Extinction rate of a population with splitting, death by crowding and triplet annihilation

Each site of an infinite chain is empty (0) or holds a particle (1). Strings of adjacent sites change as follows:
1 → 0 at rate 1
010 → 101 at rate 0.5
111 → 101 at rate 1
111 → 000 at rate 1
Bound the gap α above the empty state: the supremum of the rates at which the mean particle number decays exponentially from every finite start.

Bounds are rounded outwards (lower ones down, upper ones up). Percentages come from the printed bounds.

Let [w] count the occurrences of a pattern w, with * for any site, and let a prime denote the expected rate of change. Empty sites can be eliminated, as in [10] = [1] − [11]. Then
[1]′ = −0.5[1] − [11] − 3.5[111]
[11]′ = −2[11] + [1*1] − 5[111] − 0.5[1*11] − 0.5[11*1] − [1111]
[1*1]′ = 0.5[1] − [11] − 3[1*1] + 0.5[111] + [1**1] − 5[1111] − 0.5[1**11] − 0.5[1*111] − 0.5[11**1] − 0.5[111*1]

Lower bounds. These equations need not close. It is enough to find a combination F, at least a multiple of the particle number, with F′ ≤ −γF in every finite configuration; then α ≥ γ.
- F = [1] has F′ = −0.5[1] − [11] − 3.5[111]. On the configurations 1, 11, 101, 111, 1001, 1011, 1101, 1111, −F′/F is 0.50, 1.00, 0.50, 2.33, 0.50, 0.83, 0.83, 3.00. In general −F′ − 0.5F = [11] + 3.5[111] ≥ 0, so α ≥ 0.5.
- F = 30[1] − 12[11] − 5[1*1] = 13[1] + 12[01] + 5[001] + 5[011] has F′ = −17.5[1] − [11] + 3[1*1] − 47.5[111] − 5[1**1] + 6[1*11] + 6[11*1] + 37[1111] + 2.5[1**11] + 2.5[1*111] + 2.5[11**1] + 2.5[111*1]. On the configurations 1, 11, 101, 111, 1001, 1011, 1101, 1111, −F′/F is 0.58, 0.75, 0.58, 1.62, 0.67, 0.68, 0.68, 1.59. In general −F′ − 0.58F = 1.06[11] + 0.1[001] + 0.4[111] + 3.5[0011] + 44[0111] + 2.5[1001] + [1100] + 2.5[00011] + 5[00111] + 2.5[01001] + 5[01011] + 10[01111] + 5[11100] ≥ 0, so α ≥ 0.58.

Upper bounds. Ending the process once its particles span more than 3 sites only speeds the decay. The shapes 1, 11, 101, 111 then have the generator G = [[−1.5,0,0.5,0], [2,−2,0,0], [2,0,−3,0], [0,2,2,−5]]. The vector f = (2, 4, 2, 3) has −Gf = (2, 4, 2, 3) ≤ 1.00f, so α ≤ 1.00. Widths 2, 4, 6, 9, 12 with f optimized give 1.50, 0.739, 0.644, 0.6255, 0.62367 (the last in 4 s).

An F with F′ ≥ −γF likewise gives α ≤ γ. Linear programs over the patterns up to each length, verified in integers, give:
length | α ≥ | α ≤ | seconds
1 | 0.500 | 5.00 | 0.2
2 | 0.500 | 1.13 | 0.2
3 | 0.585 | 0.748 | 0.2
4 | 0.601 | 0.681 | 0.2
5 | 0.6188 | 0.645 | 0.3
6 | 0.62294 | 0.6319 | 0.7
8 | 0.62345 | 0.6251 | 24

So 0.62345 ≤ α ≤ 0.62367, a width of 0.035% of the upper bound. Counts of single sites reach 80% of the upper bound.